The anatomy of a DQG certificate for triplet NiF⁺, (12e, 8o)

The bond length is set to 1.70 Å. H is the Coulomb Hamiltonian of 12 electrons in the 8 natural orbitals of a ³B₁ CASSCF/def2-SVP solution, with 12 inner orbitals (8 a₁, 2 b₁, 2 b₂) kept full. This finite model is defined by its integrals in double precision, and its lower bounds say nothing about the continuum.

Orbitals (C2v labels; main atomic weights; outer means beyond the valence shells):
1 (b₂), 2 (b₁): F 2pπ
3 (a₁): σ on F; F 2p 83%
4 (b₂): Ni 3dπ
5 (a₂): Ni 3dδ
6 (b₁): Ni 3dπ
7 (a₁): Ni 3d
8 (a₁): partly outer σ

The determinant Φ with occupations |22222110⟩ and unpaired spins up lies at −1605.7081 hartree. E is H's lowest triplet eigenvalue, in millihartree (mEh) from there, and −E will be called the correlation energy. Which spin and symmetry blocks of the D, Q and G conditions carry the lower bound, and which squares hold its slack?

Energy bounds are rounded outwards (lower ones down, upper ones up). The gaps and percentages that follow come from the printed numbers, except the channels' shares in Φ and Ψ, which are rounded to add up to 100%.

⟨H⟩ is linear in the one- and two-electron density matrices (the moments), so its minimum under conditions that every state obeys is a lower bound, here certified in interval arithmetic. The minimizing moments are called the optimum. With annihilators a, occupations n = a†a and their total N, ⟨B†B⟩ ≥ 0 for any linear combination B of monomials aa (D), a†a† (Q) or a†a (G). For aaa (T1) or a†aa (T2), the three-electron terms cancel in ⟨B†B + BB†⟩ ≥ 0. T2′ is ⟨B†B + CC†⟩ ≥ 0, where C is of type a†aa and B adds single annihilators to it. The moments are averaged over the triplet (Φ's and Ψ's below, too), and obey the sum rules ⟨S²⟩ = 2 and ⟨X(N − 12)⟩ = 0 for X = 1 or a†a. So the 12 electrons form 20 singlet and 46 triplet pairs, and the 4 holes 2 and 4. The singlet operators are P(p,q) = (a_p↑a_q↓ + a_q↑a_p↓)/√2, P(p,p) = a_p↑a_p↓ and C(p,q) = (a†_p↑a_q↑ + a†_p↓a_q↓)/√2, and the triplets are represented by R(p,q) = a_p↑a_q↑ and M(p,q) = a†_p↑a_q↓. Each condition thus splits into a singlet and a triplet channel, which are matrices with a row for each operator.

Full CI (96 ³B₁ functions) gives a state Ψ with the leading weights |22222110⟩ 0.860, |22211220⟩ 0.129, |22022112⟩ 0.0068, |21122211⟩ 0.0012, |22011222⟩ 0.0010, |22022121⟩ 0.00069 and occupations 2.000, 1.998, 1.981, 1.870, 1.870, 1.132, 1.131, 0.019. Ψ proves E ≤ −27.6965 and is numerically exact, so a lower bound's gap to that is its own slack. DQG gives E ≥ −30.35 in 0.4 s, a gap of 2.6535 mEh, or 9.6% of the correlation energy.

The multipliers found write H − L = Σ w B†B, with L the bound and w ≥ 0 in mEh, up to the sum rules and the spin average. So in Φ the squares add up to −L = 30.35 mEh. These are the largest, with the leading terms of each normalized B (all such details are uncertified).
block | terms of B that annihilate Φ | its other terms | w | ⟨B†B⟩ in Φ | product
G singlet A₁ | 0.55 C(3,8) − 0.41 C(8,8) − 0.16 C(3,7) + … | −0.33 C(3,3) + 0.26 C(5,5) − 0.25 C(1,1) + 0.25 C(6,6) + 0.25 C(4,4) + … | 2369 | 0.0042 | 9.95
Q triplet B₁ | 0.91 R†(4,5) − 0.18 R†(1,5) + … | 0.35 R†(6,7) + … | 135 | 0.040 | 5.40
G triplet A₁ | 0.76 M(8,8) − 0.57 M(3,8) + 0.27 M(3,3) + … | 0.06 M(8,3) − 0.02 M(7,3) + 0.01 M(7,7) + 0.01 M(8,7) + … | 1251 | 0.0035 | 4.38
D singlet A₁ | 0.98 P(8,8) − 0.18 P(7,8) + … | 0.09 P(3,3) + 0.03 P(3,7) + 0.02 P(2,2) + 0.01 P(1,1) + … | 281 | 0.0099 | 2.78
That is 74% of the sum.

In Ψ they add up to the gap, and the bound would be exact if every B annihilated Ψ. These are the largest there.
block | terms of B that annihilate Φ | its other terms | w | ⟨B†B⟩ in Ψ | product
G singlet A₁ | 0.55 C(3,8) − 0.41 C(8,8) − 0.16 C(3,7) + … | −0.33 C(3,3) + 0.26 C(5,5) − 0.25 C(1,1) + 0.25 C(6,6) + 0.25 C(4,4) + … | 2369 | 0.00028 | 0.663
Q triplet B₁ | 0.95 R†(2,3) + 0.24 R†(2,7) + 0.15 R†(2,8) + … | 0.05 R†(6,7) − 0.02 R†(6,8) | 931 | 0.00039 | 0.363
G triplet A₁ | 0.76 M(8,8) − 0.57 M(3,8) + 0.27 M(3,3) + … | 0.06 M(8,3) − 0.02 M(7,3) + 0.01 M(7,7) + 0.01 M(8,7) + … | 1251 | 0.00025 | 0.313
G singlet A₁ | 0.86 C(7,8) − 0.23 C(2,6) + 0.19 C(3,7) + … | 0.25 C(2,2) − 0.17 C(4,4) + 0.16 C(1,1) − 0.16 C(3,3) − 0.09 C(7,7) + … | 53.8 | 0.0039 | 0.210
That is 58% of the sum.

Each channel's share of those two sums, over all its squares before rounding, and the bound without it:
channel | rows | in Φ | in Ψ | E ≥ without it | factor on the gap
D singlet | 36 | 9% | 7% | −30.61 | ×1.10
D triplet | 28 | < 1% | < 1% | −30.35 | ×1.00
Q singlet | 36 | 8% | 11% | −135.4 | ×40.6
Q triplet | 28 | 22% | 16% | −40.99 | ×5.01
G singlet | 64 | 42% | 45% | −361 | ×126
G triplet | 64 | 19% | 21% | −35.39 | ×2.90

Without the G singlet, the optimum violates G, for example on orbitals 7 [Ni 3d] and 8 [partly outer σ]. For B = a†₇↑a₈↑, B†B = (1−n₇↑)n₈↑ = n₈↑ − n₇↑n₈↑ has the mean 0.004 in Ψ, but −0.091 in that optimum.

Without the Q singlet, the optimum violates Q, for example on orbital 7 [Ni 3d]. For B = a†₇↑a†₇↓, B†B = (1−n₇↑)(1−n₇↓) = 1 − n₇↑ − n₇↓ + n₇↑n₇↓ has the rounded mean 0.000 in Ψ, but −0.123 in that optimum.

Without the Q triplet, the optimum violates Q, for example on orbitals 1 [F 2pπ], 3 [σ on F], 4 [Ni 3dπ] and 7 [Ni 3d]. Take B₁ = a†₁↑a†₃↑ and B₂ = a†₄↑a†₇↑.
rounded mean of | Ψ | optimum
B₁†B₁ = (1−n₁↑)(1−n₃↑) = 1 − n₁↑ − n₃↑ + n₁↑n₃↑ | 0.000 | −0.001
B₂†B₂ = (1−n₄↑)(1−n₇↑) = 1 − n₄↑ − n₇↑ + n₄↑n₇↑ | 0.000 | −0.002
B₁†B₂ = a₃↑a₁↑a†₄↑a†₇↑ = a†₄↑a†₇↑a₃↑a₁↑ | 0.000 | −0.015
The last column's −0.002 for B₂ is already impossible, and the cross term makes it worse. For B = B₁ + B₂, ⟨B†B⟩ = −0.001 − 0.002 − 2×0.015 = −0.033, against 0.000 in Ψ.

Without the G triplet, the optimum violates G, for example on orbital 8 [partly outer σ]. For B = a†₈↑a₈↓, B†B = (1−n₈↑)n₈↓ = n₈↓ − n₈↑n₈↓ has the mean 0.001 in Ψ, but −0.017 in that optimum.

Without the D singlet, the optimum violates D, for example on orbitals 3 [σ on F], 7 [Ni 3d] and 8 [partly outer σ]. Take B₁ = a₃↓a₃↑, B₂ = a₇↓a₇↑ and B₃ = a₈↓a₈↑.
rounded mean of | Ψ | optimum
B₁†B₁ = n₃↑n₃↓ | 0.98944 | 0.98537
B₂†B₂ = n₇↑n₇↓ | 0.13096 | 0.13503
B₃†B₃ = n₈↑n₈↓ | 0.00858 | 0.01003
B₁†B₂ = a†₃↑a†₃↓a₇↓a₇↑ | 0.00000 | 0.00119
B₁†B₃ = a†₃↑a†₃↓a₈↓a₈↑ | −0.08801 | −0.09012
B₂†B₃ = a†₇↑a†₇↓a₈↓a₈↑ | −0.00085 | −0.01655
For B = 2B₁ + 3B₂ + 21B₃, the last column gives ⟨B†B⟩ = 4×0.98537 + 9×0.13503 + 441×0.01003 + 12×0.00119 − 84×0.09012 − 126×0.01655 = −0.06112, against 1.42024 in Ψ.

Dropping a single symmetry block of G gives these lower bounds, and factors on the gap.
symmetry | rows | singlet | triplet
A₁ | 18 | −355 (×123) | −35.38 (×2.90)
A₂ | 14 | −30.44 (×1.03) | −30.35 (×1.00)
B₁ | 16 | −30.72 (×1.14) | −30.38 (×1.01)
B₂ | 16 | −30.54 (×1.07) | −30.39 (×1.02)

Adding three-index channels to DQG, one at a time:
added | rows | E ≥ | gap closed | seconds
T1 doublet | 168 | −29.250 | 41% | 0.6
T1 quartet | 56 | −29.85 | 19% | 0.4
T2′ doublet | 520 | −27.8113 | 96% | 3.0
T2′ quartet | 224 | −29.368 | 37% | 0.7
all four | 968 | −27.8093 | 96% | 4.2